The saturation field of a Heisenberg magnet on an infinite decorated chain of three sites per cell

Site i has spin sᵢ and spin vector Sᵢ (ħ = 1). H is the sum of h over all shifts of the site numbers by multiples of 3. When −BΣᵢ Sᵢᶻ is added, the fully polarized state is a ground state exactly when B ≥ B*. Enclose B* for
  (a) h = 4S₁·S₂ + 2S₁·S₃ + 2S₁·S₄ + 3S₂·S₆ + 3S₃·S₄ + 2S₃·S₅, with all spins 1
  (b) h = S₁·S₂ + S₁·S₃ + S₁·S₄ + S₂·S₆ + S₃·S₄ + S₃·S₅, with spin 1 on site 1; 1/2 on sites 2 and 3
  (c) h = 2S₁·S₂ + S₁·S₃ + 2S₁·S₄ + 2S₂·S₆ + S₃·S₄ + S₃·S₅, with spin 5/2 on sites 1 and 3; 1/2 on site 2
  (d) h = 2S₁·S₂ + 2S₁·S₃ + S₁·S₄ + S₂·S₆ + S₃·S₄ + S₃·S₅, with spin 2 on sites 1 and 2; 1 on site 3

Bounds are rounded outwards (lower ones down, upper ones up). Percentages come from the rounded numbers as printed.

(a) Put nᵢ = sᵢ − Sᵢᶻ ≥ 0 and let J be the couplings. Counted from the polarized state, the energy is Σ Jnᵢnⱼ + Σ (B − Σⱼ Jsⱼ)nᵢ plus the transverse exchange. With |A|² = A†A, that exchange is the cross part of W/2, where
  W = (35/44)|S₁⁺ + 2S₂⁺|² + (3/22)|S₁⁺ + 3S₂⁺|² + (63/44)|S₂⁺ + 2S₆⁺|² + (1/44)|2S₂⁺ + 3S₆⁺|² + 2|S₁⁺ + S₃⁺ + S₄⁺|² + |S₃⁺ + S₄⁺ + 2S₅⁺|² + translates.
The rest of W is Σ κᵢSᵢ⁻Sᵢ⁺, and Sᵢ⁻Sᵢ⁺ = nᵢ(2sᵢ + 1 − nᵢ) ≤ 2sᵢnᵢ. Both W and Σ Jnᵢnⱼ are nonnegative and can be dropped. So no number of flips lowers the energy once B ≥ Σⱼ Jsⱼ + κᵢsᵢ at every site:
site | Σⱼ Jsⱼ | κᵢ | field
1 | 13 | 35/44 + 3/22 + 2 + 2 + 1 = 261/44 | 833/44
2 | 9 | 35/11 + 27/22 + 63/44 + 1/11 + 4 = 437/44 | 833/44
3 | 10 | 63/11 + 9/44 + 2 + 1 = 393/44 | 833/44
So B* ≤ 833/44.

One magnon, made by Σ uᵢSᵢ⁻, lowers the energy if B < Σ Jsᵢsⱼ(uᵢ − uⱼ)²/Σ sᵢuᵢ². With u = (6, −3, −1), changing sign from cell to cell,
  B* ≥ [4·9² + 2·7² + 2·12² + 5·4² + 3·5²]/[6² + 3² + 1²] = 865/46 ≥ 18.8043.

Hence 18.8043 ≤ B* ≤ 18.9319, a gap of 0.68% of the lower bound.

(b) Now
  W = (1/4)|S₁⁺ + 4S₂⁺|² + |S₂⁺ + S₆⁺|² + |S₃⁺ + S₅⁺|² + |S₁⁺ + S₃⁺ + S₄⁺|² + translates.
It is enough that B reach these fields:
site | Σⱼ Jsⱼ | κᵢ | field
1 | 7/2 | 1/4 + 1 + 1 = 9/4 | 23/4
2 | 2 | 4 + 1 + 1 = 6 | 5
3 | 3 | 1 + 1 + 1 = 3 | 9/2
So B* ≤ 23/4.

With u = (6, −2, −1), changing sign from cell to cell,
  B* ≥ [(1/2)·8² + (1/2)·7² + 12² + (1/2)·3² + (1/2)·5²]/[6² + (1/2)·2² + (1/2)·1²] = 435/77 ≥ 5.6493.

Hence 5.6493 ≤ B* ≤ 5.75, a gap of 1.8% of the lower bound.

(c) Now
  W = (1/2)|S₁⁺ + 4S₂⁺|² + |S₁⁺ + S₄⁺|² + 2|S₂⁺ + S₆⁺|² + |S₃⁺ + S₅⁺|² + |S₁⁺ + S₃⁺ + S₄⁺|² + translates.
It is enough that B reach these fields:
site | Σⱼ Jsⱼ | κᵢ | field
1 | 16 | 1/2 + 1 + 1 + 1 + 1 = 9/2 | 109/4
2 | 25/2 | 8 + 2 + 1 = 11 | 18
3 | 13/2 | 2 + 1 + 1 = 4 | 33/2
So B* ≤ 109/4.

With u = (3, −1, 0), changing sign from cell to cell,
  B* ≥ [(5/2)·4² + (25/2)·3² + (25/2)·6² + (15/4)·1²]/[(5/2)·3² + (1/2)·1²] = 2425/92 ≥ 26.3586.

Hence 26.3586 ≤ B* ≤ 27.25, a gap of 3.4% of the lower bound.

(d) Now
  W = (5/12)|S₁⁺ + 2S₂⁺|² + (1/18)|S₁⁺ + 3S₂⁺|² + (1/4)|S₁⁺ + 4S₃⁺|² + (1/3)|S₁⁺ + S₄⁺|² + (1/2)|S₂⁺ + 2S₆⁺|² + (1/9)|3S₁⁺ + 3S₃⁺ + 2S₄⁺|² + (1/3)|S₃⁺ + S₄⁺ + 3S₅⁺|² + translates.
It is enough that B reach these fields:
site | Σⱼ Jsⱼ | κᵢ | field
1 | 11 | 5/12 + 1/18 + 1/4 + 1/3 + 1/3 + 1 + 4/9 + 1/3 = 19/6 | 52/3
2 | 6 | 5/3 + 1/2 + 1/2 + 3 = 17/3 | 52/3
3 | 10 | 4 + 2 + 1 + 1/3 = 22/3 | 52/3
So B* ≤ 52/3.

With u = (7, −3, −4), changing sign from cell to cell,
  B* ≥ [8·10² + 4·11² + 4·14² + 4·7² + 2·3²]/[2·7² + 2·3² + 4²] = 1141/66 ≥ 17.2878.

Hence 17.2878 ≤ B* ≤ 17.3334, a gap of 0.26% of the lower bound.